Forces and potentials from energy bounds for ¹A₁, ³B₂ and ¹B₂ in Be₂Li⁹⁺ (isosceles triangle with apex angle 90°, R = 1.25 bohr)

Two electrons move in the continuum around fixed nuclei: Be(1) and Be(2) are each a distance R from Li, at an angle of 90°, where R = 1.25. In atomic units Ĥ = h₁ + h₂ + 1/r₁₂, with h = −∇²/2 − 4/r_Be(1) − 3/r_Li − 4/r_Be(2). Energies omit the nuclear repulsion, 2·12/1.25 + 16/1.7678 ≈ 28.251. The point group is C2v, with Be(1) at (0, 0.88, −0.24), Li at (0, 0, 0.64) and Be(2) at (0, −0.88, −0.24). In each of the sectors ¹A₁ (totally symmetric), ³B₂ (transforming like y) and ¹B₂, the levels are E₀ ≤ E₁ ≤ …, with each multiplet counted once. What does an enclosure of E₀ prove about the exact state?

Bounds are rounded outwards (lower ones and ρ down, upper ones up), and the factor 2λ + 2c − s is rounded up. Relative widths come from the printed numbers.

Certified lower bounds on the levels of h include −12.945 (1a₁), −12.650 (1b₂), −10.677 (2a₁) and −7.116 (3a₁). Their sums bound the levels of Ĥ, as the repulsion is positive. Bazley's projection, 1/r₁₂ ≥ (Q r₁₂ Q)⁻¹ with Q spanned by the pairs of 24 orbitals, restores part of it:

sector | some low configurations without repulsion | Bazley's E₀ ≥ | Bazley's E₁ ≥
¹A₁ | (1a₁)² −25.890, (1b₂)² −25.300, 1a₁ 2a₁ −23.622 | −25.049 | −23.648
³B₂ | 1a₁ 1b₂ −25.595, 1b₂ 2a₁ −23.327, 1b₂ 3a₁ −19.766 | −24.981 | −22.524
¹B₂ | 1a₁ 1b₂ −25.595, 1b₂ 2a₁ −23.327, 1b₂ 3a₁ −19.766 | −23.718 | −22.251

A normalized ψ of K correlated Gaussians has λ = ⟨Ĥ⟩ and r = (Ĥ − λ)ψ. Even with half its kinetic energy, h is certified to stay above −26. So with T the electrons' kinetic energy and any s > 0, Ĥ + c ≥ (T + s)/2 for c = 52 + s/2. Given ρ ≤ E₁ and μ ≥ ⟨r|(Ĥ + c)⁻¹|r⟩, the weighted Temple inequality bounds λ − E₀ by ε = μ(ρ + c)/(ρ − λ). Where Bazley's bound on E₀ is closer, ε is the distance to that. The part χ of ψ orthogonal to the exact state lies above ρ and has ⟨χ|Ĥ − E₀|χ⟩ ≤ ε, so ‖χ‖² ≤ b = ε/(ρ − λ) and ⟨χ|T|χ⟩ ≤ τ = 2ε + (2λ + 2c − s)b. By hydrogen's inequality ⟨χ|1/r|χ⟩ ≤ ‖χ‖‖∇χ‖, its 1/r₁₂ is at most √(bτ), and its Σ1/r over both electrons twice that. For an operator A ≥ 0, √⟨A⟩ obeys the triangle inequality, so the exact mean lies between the two values (√⟨ψ|A|ψ⟩ ± √⟨χ|A|χ⟩)², once the larger is divided by 1 − b. Each step is rounded outwards, with μ covering the rounding of λ, and each ± has one more unit in its last digit for the rounding of the root before it.

¹A₁ has ρ = −23.648, s = 10 and c = 57. Some smaller bases give:

K | λ | μ | ε | b | τ | √(T in ψ) ± √τ | exact T
32 | −25.025 | 0.00471 | 0.024 | 0.0175 | 0.993 | 3.824 ± 0.998 | [7, 24]
64 | −25.0269 | 0.000475 | 0.0115 | 0.00834 | 0.473 | 3.822 ± 0.689 | [9, 21]
128 | −25.02708 | 4.94×10⁻⁵ | 0.00120 | 0.000871 | 0.0494 | 3.822 ± 0.224 | [12.9, 16.4]

At K = 256 (40 s), λ = −25.027104 and μ = 8.02×10⁻⁶. Rounding up, ε = 0.000194, b = 0.000194/1.379104 = 0.000141, τ = 2·0.000194 + 53.95·0.000141 = 0.00800 and √(bτ) = 0.00107.

A | mean in ψ | its root ± √(bound in χ) | exact mean | relative width
T | 14.61041 | 3.8224 ± 0.0896 | [13.9, 15.4] | 10%
1/r₁₂ | 0.66530 | 0.8157 ± 0.0329 | [0.61, 0.73] | 18%
Σ1/r_Be(1) | 4.33457 | 2.0820 ± 0.0464 | [4.14, 4.54] | 9.2%
Σ1/r_Li | 1.87542 | 1.3695 ± 0.0464 | [1.75, 2.01] | 14%

³B₂ has ρ = −22.524, s = 10 and c = 57. Some smaller bases give:

K | λ | μ | ε | b | τ | √(T in ψ) ± √τ | exact T
32 | −24.9641 | 0.00192 | 0.0169 | 0.00693 | 0.409 | 3.910 ± 0.641 | [10, 21]
64 | −24.96480 | 0.000171 | 0.00242 | 0.000992 | 0.0585 | 3.909 ± 0.243 | [13.4, 17.3]
128 | −24.964865 | 1.82×10⁻⁵ | 0.000258 | 0.000106 | 0.00625 | 3.9094 ± 0.0792 | [14.6, 16.0]

At K = 256 (40 s), λ = −24.9648709 and μ = 2.66×10⁻⁶. Rounding up, ε = 0.0000376, b = 0.0000376/2.4408709 = 1.55×10⁻⁵, τ = 2·0.0000376 + 54.08·1.55×10⁻⁵ = 0.000914 and √(bτ) = 0.000120.

A | mean in ψ | its root ± √(bound in χ) | exact mean | relative width
T | 15.28360 | 3.9094 ± 0.0304 | [15.04, 15.53] | 3.2%
1/r₁₂ | 0.61049 | 0.7813 ± 0.0111 | [0.593, 0.628] | 5.7%
Σ1/r_Be(1) | 4.43587 | 2.1062 ± 0.0156 | [4.37, 4.51] | 3.2%
Σ1/r_Li | 1.79067 | 1.3382 ± 0.0156 | [1.749, 1.833] | 4.7%

¹B₂ has ρ = −22.251, s = 10 and c = 57. Some smaller bases give:

K | λ | μ | ε | b | τ | √(T in ψ) ± √τ | exact T
64 | −23.5473 | 0.000775 | 0.0208 | 0.0161 | 0.958 | 3.542 ± 0.980 | [6, 21]
128 | −23.54767 | 7.89×10⁻⁵ | 0.00212 | 0.00164 | 0.0976 | 3.542 ± 0.314 | [10.4, 14.9]

At K = 256 (34 s), λ = −23.547697 and μ = 1.11×10⁻⁵. Rounding up, ε = 0.000298, b = 0.000298/1.296697 = 0.000230, τ = 2·0.000298 + 56.91·0.000230 = 0.0137 and √(bτ) = 0.00178.

A | mean in ψ | its root ± √(bound in χ) | exact mean | relative width
T | 12.5444 | 3.542 ± 0.119 | [11.7, 13.5] | 14%
1/r₁₂ | 1.68107 | 1.2966 ± 0.0423 | [1.57, 1.80] | 14%
Σ1/r_Be(1) | 3.80852 | 1.9515 ± 0.0598 | [3.57, 4.05] | 13%
Σ1/r_Li | 2.43502 | 1.5605 ± 0.0598 | [2.25, 2.63] | 16%

The total energy E is E₀ ∈ [λ − ε, λ] plus the centres' own [28.2509, 28.2510]. The virial theorem gives the force on a uniform stretch, −R dE/dR = E + ⟨T⟩:

state | E | E + ⟨T⟩ | dE/dR | the frame tends to
¹A₁ | [3.2236, 3.2239] | [17.1236, 18.6239] | [−14.9, −13.6] | expand
³B₂ | [3.2859, 3.2862] | [18.3259, 18.8162] | [−15.06, −14.66] | expand
¹B₂ | [4.7029, 4.7034] | [16.4029, 18.2034] | [−14.6, −13.1] | expand

The exact means are ordered (with overlapping ones in braces) as follows.
T: ¹B₂ < {¹A₁, ³B₂}
1/r₁₂: {³B₂, ¹A₁} < ¹B₂
Σ1/r_Be(1): ¹B₂ < {¹A₁, ³B₂}
Σ1/r_Li: {³B₂, ¹A₁} < ¹B₂